Stark shift of trichloro(vinyl)silane at 50 kV/cm

Treat trichloro(vinyl)silane (SMILES C=C[Si](Cl)(Cl)Cl) as a rigid rotor with principal axes a, b and c, ignoring nuclear spin. Its calculated dipole (B3LYP/def2-SVPD) is 1.75 D along the a axis and 1.57 D along the c axis. With no angular momentum about the field, a state is a function of the field's direction n = (x, y, z) in the frame (a, b, c). In GHz, with its rounded rotational constants, a coupling of 0.5034 per D·kV/cm and L = −i n×∇ on the unit sphere,

H = 1.4 L_x² + 1.21 L_y² + 1.13 L_z² − 44x − 39.5z.

Bound its lowest eigenvalue E, and how well 50 kV/cm orients the dipole. All claims are about this model, not about experiment.

Bounds, including derived ones and any figure marked "at least", are rounded outwards (lower ones down, upper ones up), and the field term's minimum is rounded down. Gaps and percentages come from the printed bounds.

The field term alone gives E ≥ −59.1291. To use the kinetic energy, take Barta's bound E ≥ min Hψ/ψ with ψ = exp(k·n). The linear part of this local energy is (2.34k_x − 44)x + (2.61k_z − 39.5)z, when k_y = 0, and the rest is −1.4(n×k)_x² − 1.21(n×k)_y² − 1.13(n×k)_z². Cancelling the linear part, with k ≈ (18.8, 0, 15.1), proves E ≥ −721, worse than before. The better choice k = (3.47, 0, 3.05) has

Hψ/ψ ≈ −35.8802x − 31.5395z − 11.256x² + 25.6121xz − 26.6297y² − 14.5695z².

Add 26.63(x² + y² + z² − 1), which is zero, and complete the squares:

15.37(x + 0.833z − 1.167)² + 0.000283y² + 1.393(z − 0.5929)² − 48.0544.

Done in exact fractions, this gives E ≥ −48.055.

From above, k = (3.7, 0, 3.24) has |⟨n⟩| = coth 2|k| − 1/(2|k|) = 0.89833450, with |k| = 4.9180891, and energy (0.89833450/4.9180891)(1.17·3.7² + 1.305·3.24² − 44·3.7 − 39.5·3.24). Hence E ≤ −47.6856.

For a convergent ladder, keep the spherical harmonics up to J, and within the rest replace the field term by its minimum, about −59.1291. That lowers H and leaves only shell J + 1 coupled; higher shells lie above 1.13(J + 2)(J + 3) − 59.1291. At J = 0 the coupled levels solve E = −44²/[3(−56.79 − E)] − 39.5²/[3(−56.52 − E)], the rest of shell 1 lies at −56.60, and the bound is the least of all these.

J | lower | Ritz (upper) | gap/|E| | time
0 | −73 | 0 | 153% | 5 ms
1 | −69 | −32 | 78% | 5 ms
2 | −63 | −43 | 42% | 5 ms
3 | −54.7 | −46.4 | 17% | 6 ms
4 | −48.8 | −47.4 | 2.9% | 8 ms
5 | −47.758 | −47.660 | 0.21% | 8 ms
6 | −47.6980 | −47.6912 | 0.014% | 10 ms
7 | −47.69462 | −47.69425 | 0.00078% | 10 ms
8 | −47.694464 | −47.694449 | 3.1×10⁻⁵% | 20 ms
9 | −47.694459 | −47.694458 | 2.1×10⁻⁶% | 30 ms

So the exponentials miss E by 0.76% from below and 0.019% from above, and the ladder passes them at J = 5 and J = 6. Second-order perturbation theory, −(44²/2.34 + 39.5²/2.61)/3 = −475, is too low by at least 420. Harmonic libration about the field, with quanta 11.96 and 12.16, gives half their sum less 59.1291, or −47.07, too high by at least 0.62. Taken alone, the dipole along a gives [−34.449, −34.448] and the dipole along c gives [−30.015, −30.014]; their sum is too low by at least 16.

E is concave in the field, and its slope against the relative field is −√(44² + 39.5²)⟨cos⟩, for the angle between dipole and field. At 49.5 and 50.5 kV/cm it is at least −47.16368 and −48.22555, against at most −47.69445 midway. So (−47.16368 + 47.69445)/0.01 ≤ √(44² + 39.5²)⟨cos⟩ ≤ (−47.69445 + 48.22555)/0.01, and for trichloro(vinyl)silane ⟨cos⟩ lies in [0.89764, 0.89821]. The last Ritz state has ⟨n⟩ = (0.675, 0, 0.592), uncertified, for a dipole along (0.744, 0, 0.668). The next eigenvalue of this H, 2.34 above E without a field, lies in [−35.67852, −35.67851] by the last row's matrices, which is 12.0159 to 12.0160 above it.

Gaps and ratios use the printed bounds unless stated. Intermediate decimals and uncertified values are each rounded from full precision. The comparisons with E use the table's best bounds, which are tighter than the worked exponentials'.